A conformal image of the disc, of degree 13 and with twofold symmetry

The region is the image of |z| < 1 under f = z + z³/3 + z⁵/5 + 3z⁷/28 + z⁹/18 + z¹¹/44 + z¹³/52. Bound the lowest eigenvalue λ of the continuum −∇² with a hard wall.

Bounds are rounded outwards (lower ones down, upper ones up). Gaps and percentages come from the printed bounds.

Here f′ = 1 + z² + z⁴ + 3z⁶/4 + z⁸/2 + z¹⁰/4 + z¹²/4. As (1 − z²)f′ = 1 − z⁶/4 − z⁸/4 − z¹⁰/4 − z¹⁴/4 has a positive real part, f is close-to-convex and so one-to-one (Kaplan). Pulled back to the disc, with z = r exp(iθ), the problem is −∇²ψ = λ|f′|²ψ. The area is π(1 + 1/3 + 1/5 + 9/112 + 1/36 + 1/176 + 1/208) ≤ 1.65196π, so with j = 2.4048255…, Faber–Krahn gives λ ≥ j²/1.65196 ≥ 3.500. The trial state 1 − r² gives λ ≤ 1/(1/6 + 1/60 + 1/210 + 1/896 + 1/3960 + 1/27456 + 1/43680) ≤ 5.277. The torsion function solves −∇²w₁ = |f′|² term by term:

source | term of w₁ | ∫source×w₁/π
1 | (1 − r²)/4 | 0.15758
r⁴ | (1 − r⁶)/36 | 0.02847
r⁸ | (1 − r¹⁰)/100 | 0.01188
9r¹²/16 | 9(1 − r¹⁴)/3136 | 0.00368
r¹⁶/4 | (1 − r¹⁸)/1296 | 0.00104
r²⁰/16 | (1 − r²²)/7744 | 0.00018
r²⁴/16 | (1 − r²⁶)/10816 | 0.00013
2r² × cos 2θ | (r² − r⁴)/6 × cos 2θ | 0.02259
2r⁶ × cos 2θ | (r² − r⁸)/30 × cos 2θ | 0.00959
3r¹⁰/2 × cos 2θ | 3(r² − r¹²)/280 × cos 2θ | 0.00399
3r¹⁴/4 × cos 2θ | (r² − r¹⁶)/336 × cos 2θ | 0.00127
r¹⁸/4 × cos 2θ | (r² − r²⁰)/1584 × cos 2θ | 0.00029
r²²/8 × cos 2θ | (r² − r²⁴)/4576 × cos 2θ | 0.00011
2r⁴ × cos 4θ | (r⁴ − r⁶)/10 × cos 4θ | 0.00544
3r⁸/2 × cos 4θ | (r⁴ − r¹⁰)/56 × cos 4θ | 0.00226
r¹² × cos 4θ | (r⁴ − r¹⁴)/180 × cos 4θ | 0.00096
3r¹⁶/8 × cos 4θ | 3(r⁴ − r¹⁸)/2464 × cos 4θ | 0.00025
r²⁰/4 × cos 4θ | (r⁴ − r²²)/1872 × cos 4θ | 0.00012
3r⁶/2 × cos 6θ | 3(r⁶ − r⁸)/56 × cos 6θ | 0.00117
r¹⁰ × cos 6θ | (r⁶ − r¹²)/108 × cos 6θ | 0.00050
r¹⁴/2 × cos 6θ | (r⁶ − r¹⁶)/440 × cos 6θ | 0.00017
3r¹⁸/8 × cos 6θ | 3(r⁶ − r²⁰)/2912 × cos 6θ | 0.00009
r⁸ × cos 8θ | (r⁸ − r¹⁰)/36 × cos 8θ | 0.00025
r¹²/2 × cos 8θ | (r⁸ − r¹⁴)/264 × cos 8θ | 0.00008
r¹⁶/2 × cos 8θ | (r⁸ − r¹⁸)/520 × cos 8θ | 0.00006
r¹⁰/2 × cos 10θ | (r¹⁰ − r¹²)/88 × cos 10θ | 0.00004
r¹⁴/2 × cos 10θ | (r¹⁰ − r¹⁶)/312 × cos 10θ | 0.00003
r¹²/2 × cos 12θ | (r¹² − r¹⁴)/104 × cos 12θ | 0.00001

The last column adds up to m₁ ≤ 0.25223. The disc with the same torsional rigidity πm₁ has a lower level (Kohler-Jobin), so λ ≥ j²/√(8m₁) ≥ 4.0712. Iterate −∇²wₙ₊₁ = |f′|²wₙ exactly, with mₙ = ∫|f′|²wₙ/π and m₀ = area/π. Then wₙ has the energy m₂ₙ₋₁/m₂ₙ, an upper bound, and the variance m₂ₙ₋₂/m₂ₙ − (m₂ₙ₋₁/m₂ₙ)². From below, Payne–Rayner's (∫ψ)² ≥ (4π/λ)∫ψ² gives λ²ⁿ⁺¹ ≥ 4/m₂ₙ, and Temple can use λ₂ ≥ 7, twice Faber–Krahn's bound (Krahn–Szegő).

n | m₂ₙ₋₁ | m₂ₙ | variance | Payne–Rayner | Temple | upper | Temple's gap/upper | time so far
1 | 0.2522210 | 0.05061668 | 7.807 | 4.2912 | 1.112 | 4.983 | 78% | 10 ms
2 | 0.01050356 | 0.002197120 | 0.184 | 4.4878 | 4.697 | 4.7807 | 1.8% | 60 ms
3 | 0.0004607809 | 9.672769×10⁻⁵ | 0.0217 | 4.5656 | 4.7539 | 4.7637 | 0.21% | 0.2 s

The best mixtures of the first two, three and four iterates put λ in [4.717, 4.770], [4.7591, 4.7609] and [4.760726, 4.760733]. Against the last upper bound, Faber–Krahn is 26% too low, and Kohler-Jobin 14%.